Borromean windows of AAABB and its parts, in two-Yukawa wells

Particles move in the three-dimensional continuum at zero total momentum, with H = Σkᵢpᵢ² + gΣxᵢⱼ v(rᵢⱼ), p = −i∇ and v(r) = 2 exp(−3r)/r − exp(−r)/r. Here k = ħ²/2m is 1 for A and 1 for B, and x is 0 for AA, 1 for AB and 0.8 for BB. Like particles are bosons. For AAB, ABB, AAAB, AABB and AAABB, numbered as written, bound the critical g above which H has negative spectrum. Which can be bound while none of their parts is?

Bounds are rounded outwards (lower ones down, upper ones up), which can only narrow a proved window. The table's ratios come from the printed bounds, and are also rounded outwards.

Counting nodes at zero energy shows that p² + gv first binds at g₀ ∈ [2.9453, 2.9454]. So a pair binds at g₀(kᵢ + kⱼ)/x, which is in [5.890, 5.891] for AB and [7.363, 7.364] for BB.
If the kinetic energy T is at least Σaᵢⱼpᵢⱼ², with each pᵢⱼ conjugate to rᵢⱼ, then H ≥ 0 for g ≤ g₀ min(a/x). The naive shares (kᵢ + kⱼ)/(number of bodies − 1) drop each pair's overall motion, and Hall and Post's (kᵢ + kⱼ)(mᵢ + mⱼ)/Σm do not. Better still, take a simplex with squared edges Dᵢⱼ, put (Dⱼₗ − Dᵢₗ)/2Dᵢⱼ of each spectator's pₗ into pᵢⱼ, match T whenever pᵢ = −pⱼ and the rest vanish, and tune D until a is nearly proportional to x. Shares and their equations are exact rationals, used unrounded, and decimals of a/x are rounded down. In the other direction, a trial state has negative energy above g = ⟨T⟩/⟨−Σxv⟩.

AAB. For AB, the naive a/x = 1 gives 2.945, and Hall and Post's 4/3 gives 3.927. Edges D₁₂ = 38 and D₁₃ = 26 give p₁₂ = (p₁ − p₂)/2 and p₁₃ = (p₁ − p₃)/2 − (3/13)p₂. Matching needs
a₁₂ + (361/338) a₁₃ = 2
(1/4) a₁₂ + (725/676) a₁₃ = 2
so T = (4/363) p₁₂² + (676/363) (p₁₃² + p₂₃²). Now a/x ≥ 1.862, and nothing binds up to 5.484.

ABB. For AB and BB, the naive a/x = (1, 5/4) gives 2.945, and Hall and Post's (4/3, 5/3) gives 3.927. Edges D₁₂ = 21 and D₂₃ = 23 give p₁₂ = (p₁ − p₂)/2 + (1/21)p₃ and p₂₃ = (p₂ − p₃)/2. Matching needs
1.2046 a₁₂ + (1/4) a₂₃ ≈ 2
0.5998 a₁₂ + a₂₃ ≈ 2
so T ≈ 1.422 (p₁₂² + p₁₃²) + 1.147 p₂₃². Now a/x ≥ (1.422, 1.433), and nothing binds up to 4.188.

AAAB. For AB, the naive a/x = 2/3 gives 1.963, and Hall and Post's 1 gives 2.945. Edges D₁₂ = 136 and D₁₄ = 91 give p₁₂ = (p₁ − p₂)/2 and p₁₄ = (p₁ − p₄)/2 − (45/182)(p₂ + p₃). Matching needs
(3/2) a₁₂ + 1.1168 a₁₄ ≈ 2
(1/2) a₁₂ + 1.1278 a₁₄ ≈ 2
so T ≈ 0.01939 (p₁₂² + p₁₃² + p₂₃²) + 1.765 (p₁₄² + p₂₄² + p₃₄²). Now a/x ≥ 1.764, and nothing binds up to 5.195.

AABB. For AB and BB, the naive a/x = (2/3, 5/6) gives 1.963, and Hall and Post's (1, 5/4) gives 2.945. Edges D₁₂ = 60, D₁₃ = 47 and D₃₄ = 43 give p₁₂ = (p₁ − p₂)/2, p₁₃ = (p₁ − p₃)/2 − (13/94)p₂ − (2/47)p₄ and p₃₄ = (p₃ − p₄)/2. Matching needs
a₁₂ + 1.6297 a₁₃ ≈ 2
(1/4) a₁₂ + 1.4344 a₁₃ + (1/4) a₃₄ ≈ 2
0.8370 a₁₃ + a₃₄ ≈ 2
so T ≈ 0.006920 p₁₂² + 1.223 (p₁₃² + p₁₄² + p₂₃² + p₂₄²) + 0.9763 p₃₄². Now a/x ≥ (1.222, 1.220), and nothing binds up to 3.593.

AAABB. For AB and BB, the naive a/x = (1/2, 5/8) gives 1.472, and Hall and Post's (4/5, 1) gives 2.356. Edges D₁₂ = 92, D₁₄ = 69 and D₄₅ = 56 give p₁₂ = (p₁ − p₂)/2, p₁₄ = (p₁ − p₄)/2 − (1/6)(p₂ + p₃) − (13/138)p₅ and p₄₅ = (p₄ − p₅)/2. Matching needs
(3/2) a₁₂ + (16/9) a₁₄ = 2
(1/2) a₁₂ + 1.5858 a₁₄ + (1/4) a₄₅ ≈ 2
0.9880 a₁₄ + a₄₅ ≈ 2
so T ≈ 0.009758 (p₁₂² + p₁₃² + p₂₃²) + 1.117 (p₁₄² + p₁₅² + p₂₄² + p₂₅² + p₃₄² + p₃₅²) + 0.8966 p₄₅². Now a/x ≥ (1.116, 1.120), and nothing binds up to 3.286.

Sums of correlated Gaussians (their number and time in brackets) give upper bounds. The last column is the critical g relative to the g at which one of the cluster's pairs first binds, so it is at most 1.
cluster | critical g ≥ | ≤, small basis | ≤, large basis | ratio
AAB | 5.484 | 5.957 (8, 0.1 s) | 5.852 (32, 1.3 s) | [0.930, 0.994]
ABB | 4.188 | 5.080 (8, 0.2 s) | 5.015 (32, 1.6 s) | [0.710, 0.852]
AAAB | 5.195 | 5.898 (6, 0.3 s) | 5.777 (28, 3.6 s) | [0.881, 0.981]
AABB | 3.593 | 4.522 (10, 0.6 s) | 4.489 (48, 14 s) | [0.609, 0.763]
AAABB | 3.286 | 4.239 (6, 0.9 s) | 4.184 (28, 25 s) | [0.557, 0.711]
AAB is bound with no bound part for 5.852 < g ≤ 5.890. ABB is bound with no bound part for 5.015 < g ≤ 5.890. AAAB has negative spectrum before any pair does, but AAB is only excluded up to 5.484, so which of them binds first is undecided. AABB has negative spectrum before any pair does, but ABB is only excluded up to 4.188, so which of them binds first is undecided. AAABB has negative spectrum before any pair does, but AABB is only excluded up to 3.593, so which of them binds first is undecided.